Moment hierarchy for the spin-1/2 Heisenberg model on the dice lattice with the diagonals of its squares, J = (1, 1, 1)

Spins 1/2 sit on the infinite dice lattice with the diagonals of its squares. Its 2D cell has three sites (A, B1, B2), and B1(1,0) is B1 shifted by (1,0) cells. Each cell's twelve bonds form three symmetry classes:
class 1, J₁ = 1: A–B1, A–B1(1,0), A–B1(0,1), A–B2, A–B2(0,1), A–B2(−1,1) (making a connected net)
class 2, J₂ = 1: B1–B2, B1–B2(−1,0), B1–B2(−1,1) (diagonals, making a connected net)
class 3, J₃ = 1: A–A(1,0), A–A(0,1), A–A(1,−1) (diagonals, making a connected net)
H = Σ J Sᵢ·Sⱼ counts each bond once, with ħ = 1. Bound the ground-state energy per site, e.

Bounds and proved ranges are rounded outwards (lower ends down, upper ends up), and a tiny safety margin can shift even round values. Gaps and percentages come from the printed numbers.

Let c₁, c₂, c₃ be the means of ⟨S·S⟩ over each class. Then e = 2c₁ + c₂ + c₃. Squares give a first bound. Their four-spin terms cancel by S×S = iS, and an unbonded pair is given its extreme S·S.
Let S be A's spin, and L₁ the sum over B1, B1(1,0), B1(0,1), B2, B2(0,1), B2(−1,1) and L₃ the sum over A(1,0), A(−1,0), A(0,1), A(0,−1), A(1,−1), A(−1,1). For U = −3.04 S − 0.01 L₁ − 0.5 L₃ + iS×(0.03 L₁ + L₃) and V = 1.52 + S·(0.03 L₁ + L₃),
  0 ≤ U†·U + V² = 9.2416 + 0.3329 S·L₁ + 10.16 S·L₃ + 0.000775 L₁² + 0.055 L₁·L₃ + L₃².
On average S·L₁ = 6c₁, S·L₃ = 6c₃, L₁² ≤ 9 + 12c₂, L₁·L₃ ≤ 6 + 12c₁ and L₃² ≤ 9 + 12c₃, so 2.6574 c₁ + 0.0093 c₂ + 72.96 c₃ ≥ −18.578575.
Let S be B1's spin, and L₁ the sum over A, A(−1,0), A(0,−1) and L₂ the sum over B2, B2(−1,0), B2(−1,1). For U = −1.97 S − 0.5 L₁ − 0.33 L₂ + iS×(L₁ + 0.65 L₂) and V = 0.98 + S·(L₁ + 0.65 L₂),
  0 ≤ U†·U + V² = 3.871075 + 5.87 S·L₁ + 4.2837 S·L₂ + L₁² + 1.305 L₁·L₂ + 0.425775 L₂².
On average S·L₁ = 3c₁, S·L₂ = 3c₂, L₁² = 2.25 + 6c₃, L₁·L₂ ≤ 0.75 + 6c₁ and L₂² ≤ 3.75, so 25.44 c₁ + 12.8511 c₂ + 6c₃ ≥ −1391437/160000.
Multiplying by 0.007304 and 0.07785 and adding gives e ≥ −0.81272 + R, with the remainder R = 0.00009 c₁ − 0.00053 c₂ + 0.0000002 c₃ (rounded away from zero). Since c₁ ≥ −3/4, c₂ ≤ 1/4 and c₃ ≥ −3/4, R ≥ −0.00021. So e ≥ −0.8130.

Any state bounds e from above. These repeat a unit along the given cell vectors, perhaps with commuting or disjoint gates on top, so that interval arithmetic can evaluate them on the infinite lattice.
optimized unit | repeated by | e ≤
six unentangled spins | (1,0) (1,−2) | −0.375 + 10⁻⁶
six spins with 24 commuting gates exp(−iθSᶻSᶻ), one a bond, in local axes | (1,0) (1,−2) | −0.5253
one 12-site cluster | (2,0) (0,2) | −0.5062
one 12-site cluster joined by three 4-site gates | (2,0) (0,2) | −0.5375

The matrix ⟨P†Q⟩ over any list of operators is positive semidefinite in every state. A ground state averaged over symmetries keeps its energy, so entries can be equated under translations and 12 point operations, and many vanish or coincide by spin symmetries and time reversal. Optimizing over the remaining entries, or moments, is a semidefinite program, whose dual certificate is verified in interval arithmetic. Lists are centred on A and B1, with 1 included, and reach is the sum of an operator's sites' distances from the centre, in bonds. For example, with A, B1, A(1,0) as sites 0 to 2, the matrix's real part, summed over components, includes
P \ Q | S₀ | S₁ | S₂ | iS₀×S₁ | iS₀×S₂
S₀ | 3/4 | c₁ | c₃ | −c₁ | −c₃
S₁ | c₁ | 3/4 | ⟨S₁·S₂⟩ | c₁ | 0
S₂ | c₃ | ⟨S₁·S₂⟩ | 3/4 | 0 | c₃
iS₀×S₁ | −c₁ | c₁ | 0 | 3/8 − (1/2)c₁ | (1/2)⟨S₁·S₂⟩
iS₀×S₂ | −c₃ | 0 | c₃ | (1/2)⟨S₁·S₂⟩ | 3/8 − (1/2)c₃

rung | operators added (how many at each centre) | moments | e ≥ | relative gap to −0.5375 | uncertified c₁, c₂, c₃ | seconds
1 | Sᵢ to reach 1 (13+7) | 9 | −1.1274 | 110% | −0.07, −0.68, −0.31 | <0.1
2 | Sᵢ to reach 3 (91+64) | 65 | −1.1251 | 109% | −0.06, −0.69, −0.31 | <0.1
3 | Sᵢ·Sⱼ on bonds to reach 3 (84+45) | 193 | −0.8604 | 60% | −0.13, −0.39, −0.21 | 0.2
4 | Sᵢ×Sⱼ on bonds to reach 3 (84+45) | 433 | −0.6538 | 22% | −0.08, −0.34, −0.17 | 0.6
5 | rank-2 SᵢSⱼ on bonds to reach 3 (84+45) | 433 | −0.6538 | 22% | −0.08, −0.34, −0.17 | 0.6
6 | products of spins two steps apart to reach 2 (216+72) | 1184 | −0.6427 | 20% | −0.07, −0.34, −0.17 | 3
7 | Sᵢ to reach 5 (241+196); Sᵢ·Sⱼ on bonds to reach 6 (324+222); Sᵢ×Sⱼ on bonds to reach 4 (144+78); rank-2 SᵢSⱼ on bonds to reach 5 (228+144) | 4025 | −0.6395 | 19% | −0.07, −0.34, −0.16 | 54
Rank 2 is the symmetric traceless part of the tensor product, and pairs two steps apart get all three products. Three-spin products live on connected triples, as Sᵢ(Sⱼ·Sₖ) and Sᵢ·(Sⱼ×Sₖ). The levels of a three-arm star require 3c₂ ≥ −1.25, but rungs 1 and 2 have −2.04 and −2.07. Rung 3 has −1.17.

Starting from rung 6's −0.6427, each group of operators is either dropped or extended by one shell, and the extensions' gains were used to choose rung 7:
operators | e ≥ if dropped | next reach (how many) | moments | e ≥ if extended
Sᵢ | −0.6609 | 4 (157+121) | 1230 | −0.6405
Sᵢ·Sⱼ on bonds | −0.6427 | 4 (144+78) | 1498 | −0.6427
Sᵢ×Sⱼ on bonds | −0.6581 | 4 (144+78) | 1805 | −0.6418
rank-2 SᵢSⱼ on bonds | −0.6427 | 4 (144+78) | 2119 | −0.6427
products of spins two steps apart | −0.6538 | not run | – | –
three-spin products | absent | 2 (264+60) | 1811 | −0.6424
Dropping Sᵢ costs most, 0.0182 or 17% of that rung's gap. Of the extensions that were run, that of Sᵢ gains most, 0.0022 or 2.1% of that rung's gap. Adding Sᵢ·Sⱼ on bonds gained 0.2647 at first, but none of that is lost by dropping them now.

Rung 7 raises the −0.8130 worked out above to −0.6395, with a separate certificate that isn't printed. So −0.6395 ≤ e ≤ −0.5375, which is 0.1625 to 0.2645 below the unentangled state's −0.375. Minimizing and maximizing a mean under rung 6 and e ≤ −0.5375 bounds it too.
symmetry-averaged mean | rung 7, uncertified | best trial state | proved range
c₁ | −0.069 | −0.063 | −0.211 to 0.021
c₂ | −0.339 | −0.291 | −0.387 to −0.099
c₃ | −0.163 | −0.120 | −0.205 to 0.055
S·S on A–B2(1,0) (2 steps) | 0.077 | not run | −0.077 to 0.227
S·S on A–B1(−1,0) (2 steps) | −0.005 | not run | −0.110 to 0.089
S·S on A–B2(2,0) (3 steps) | −0.021 | not run | −0.208 to 0.209
S·S on A–B1(−1,−1) (3 steps) | 0.013 | not run | not run
S·S on A–B2(−2,−1) (4 steps) | 0.012 | not run | not run

At other values of the spin S, rung 6 and a state with commuting gates, its repeating unit and angles chosen afresh for each row, give these bounds, beside the rung's uncertified means, all divided by S²:
S | e/S² ≥ | e/S² ≤ | relative gap | c₁ | c₂ | c₃ | S·S on A–B2(1,0)
1 | −2.0295 | −1.7900 | 13% | −0.18 | −1.12 | −0.55 | 0.29
3/2 | −1.8504 | −1.6910 | 9.4% | −0.14 | −1.05 | −0.51 | 0.27
2 | −1.7616 | −1.6423 | 7.3% | −0.13 | −1.02 | −0.49 | 0.25
5/2 | −1.7086 | −1.6134 | 5.9% | −0.11 | −1.00 | −0.48 | 0.24
3 | −1.6734 | −1.5942 | 5.0% | −0.10 | −0.99 | −0.48 | 0.23